A trapped electron with 42 nuclei, in a field

An electron spin 1/2 has H = 200 Sᶻ + Σ A S·I (model values, MHz) with 6 × ³⁵Cl (I = 3/2, A = 12), 12 × ¹⁹F (I = 1/2, A = 6) and 24 × ²³Na (I = 3/2, A = 2). Bound the lowest energy E at M = Sᶻ + Σ Iᶻ = −61/2, 1/2 and 73/2.

Bounds are rounded outwards (lower ones down, upper ones up), and the pieces' minima and the coefficients in Hψ/ψ are rounded down. Gains and percentages come from the printed bounds.

A star of bonds has no sign problem, so by Perron–Frobenius each group's total spin K is maximal in the lowest state, K = (9, 6, 36). Give each a piece A S·K + βSᶻ − μm, with m = Sᶻ + Kᶻ. These sum to H − μM if Σβ = 200 + 2μ, and then E ≥ μM + the sum of their minima. Their lower Breit–Rabi levels are −A/4 − μm − ½√(A²(K+½)² + 2Aβm + β²), or AK/2 ± β/2 − μm in the stretched states m = ±(K+½). With μ = 0, β = (132, 62, 6) gives E ≥ −122.738 − 50.124 − 39.924 = −212.786 at every M.

Barta's bound is E ≥ min Hψ/ψ for any ψ > 0, with the off-diagonal elements made negative. View a group as 2K qubits with n up, and take ψ = Π zⁿ. To the diagonal energy, flip-flops add −Σ|A|z(2K − n)/2 with the electron up, and −Σ|A|n/(2z) with it down.

M = −61/2. The basis state Sᶻ = −1/2, Kᶻ = (9, −3, −36) gives E ≤ −(200 + 12×9 − 6×3 − 2×36)/2 = −109. With μ = −2.4 the minima are:
  A = 12, β = 59, at m = 7/2: −3 + 8.4 − ½√(114² + 4956 + 59²) ≥ −67.801
  A = 6, β = 42.2, at m = −3/2: −1.5 − 3.6 − ½√(39² − 759.6 + 42.2²) ≥ −30.311
  A = 2, β = 94, at m = −67/2: −0.5 − 80.4 − ½√(73² − 12596 + 94²) ≥ −100.706
So E ≥ −67.801 − 30.311 − 100.706 + 73.2 = −125.618. With z = (1.56, 0.708, 0.16), Hψ/ψ is at least:
  electron up, Σn = 20: −213.488 + 15.36n₁ + 5.124n₂ + 1.16n₃, least at (0, 0, 20): −190.288
  electron down, Σn = 21: 8 − 9.847n₁ − 7.238n₂ − 7.25n₃, least at (18, 0, 3): −190.996
So E ≥ −190.996 by Barta. Diagonalizing 394 states certifies [−122.388, −122.387], with ⟨Kᶻ⟩ ≈ (4.26, −0.70, −33.70).

M = 1/2. The basis state Sᶻ = −1/2, Kᶻ = (9, 6, −14) gives E ≤ −(200 + 12×9 + 6×6 − 2×14)/2 = −158. With μ = −1.1 the minima are:
  A = 12, β = 25, at m = 17/2: −3 + 9.35 − ½√(114² + 5100 + 25²) ≥ −62.063
  A = 6, β = 20.8, at m = 11/2: −1.5 + 6.05 − ½√(39² + 1372.8 + 20.8²) ≥ −24.288
  A = 2, β = 152, at m = −31/2: −0.5 − 17.05 − ½√(73² − 9424 + 152²) ≥ −86.487
So E ≥ −62.063 − 24.288 − 86.487 − 0.55 = −173.388. With z = (1.8, 1.8, 1.8), Hψ/ψ is at least:
  electron up, Σn = 51: −396.8 + 16.8n₁ + 8.4n₂ + 2.8n₃, least at (0, 0, 51): −254
  electron down, Σn = 52: 8 − 9.334n₁ − 4.667n₂ − 1.556n₃, least at (18, 12, 22): −250.248
So E ≥ −254 by Barta. Diagonalizing 494 states certifies [−168.407, −168.406], with ⟨Kᶻ⟩ ≈ (7.67, 4.68, −11.41).

M = 73/2. The basis state Sᶻ = −1/2, Kᶻ = (9, 6, 22) gives E ≤ −(200 + 12×9 + 6×6 + 2×22)/2 = −194. With μ = −0.7 the minima are:
  A = 12, β = 46, at m = 17/2: −3 + 5.95 − ½√(114² + 9384 + 46²) ≥ −75.306
  A = 6, β = 27.6, at m = 11/2: −1.5 + 3.85 − ½√(39² + 1821.6 + 27.6²) ≥ −29.683
  A = 2, β = 125, at m = 43/2: −0.5 + 15.05 − ½√(73² + 10750 + 125²) ≥ −74.479
So E ≥ −75.306 − 29.683 − 74.479 − 25.55 = −205.018. With z = (3.8, 8.7, 28), Hψ/ψ is at least:
  electron up, Σn = 87: −2747.6 + 28.8n₁ + 29.1n₂ + 29n₃, least at (18, 0, 69): −228.2
  electron down, Σn = 88: 8 − 7.579n₁ − 3.345n₂ − 1.036n₃, least at (18, 12, 58): −228.65
So E ≥ −228.65 by Barta. Diagonalizing 247 states certifies [−199.789, −199.788], with ⟨Kᶻ⟩ ≈ (8.63, 5.67, 22.68).

Each bound's distance from the upper end of E's enclosure, relative to that end's gain below the basis state. The last two bounds optimize a log ψ that is quadratic in the n's:
M | gain | pieces | Barta | quadratic, lower | quadratic, upper
−61/2 | 13.387 | 24% | 513% | −124.28 (14%) | −122.372 (0.11%)
1/2 | 10.406 | 48% | 823% | −175.08 (64%) | −168.355 (0.49%)
73/2 | 5.788 | 90% | 499% | −203.66 (67%) | −199.747 (0.71%)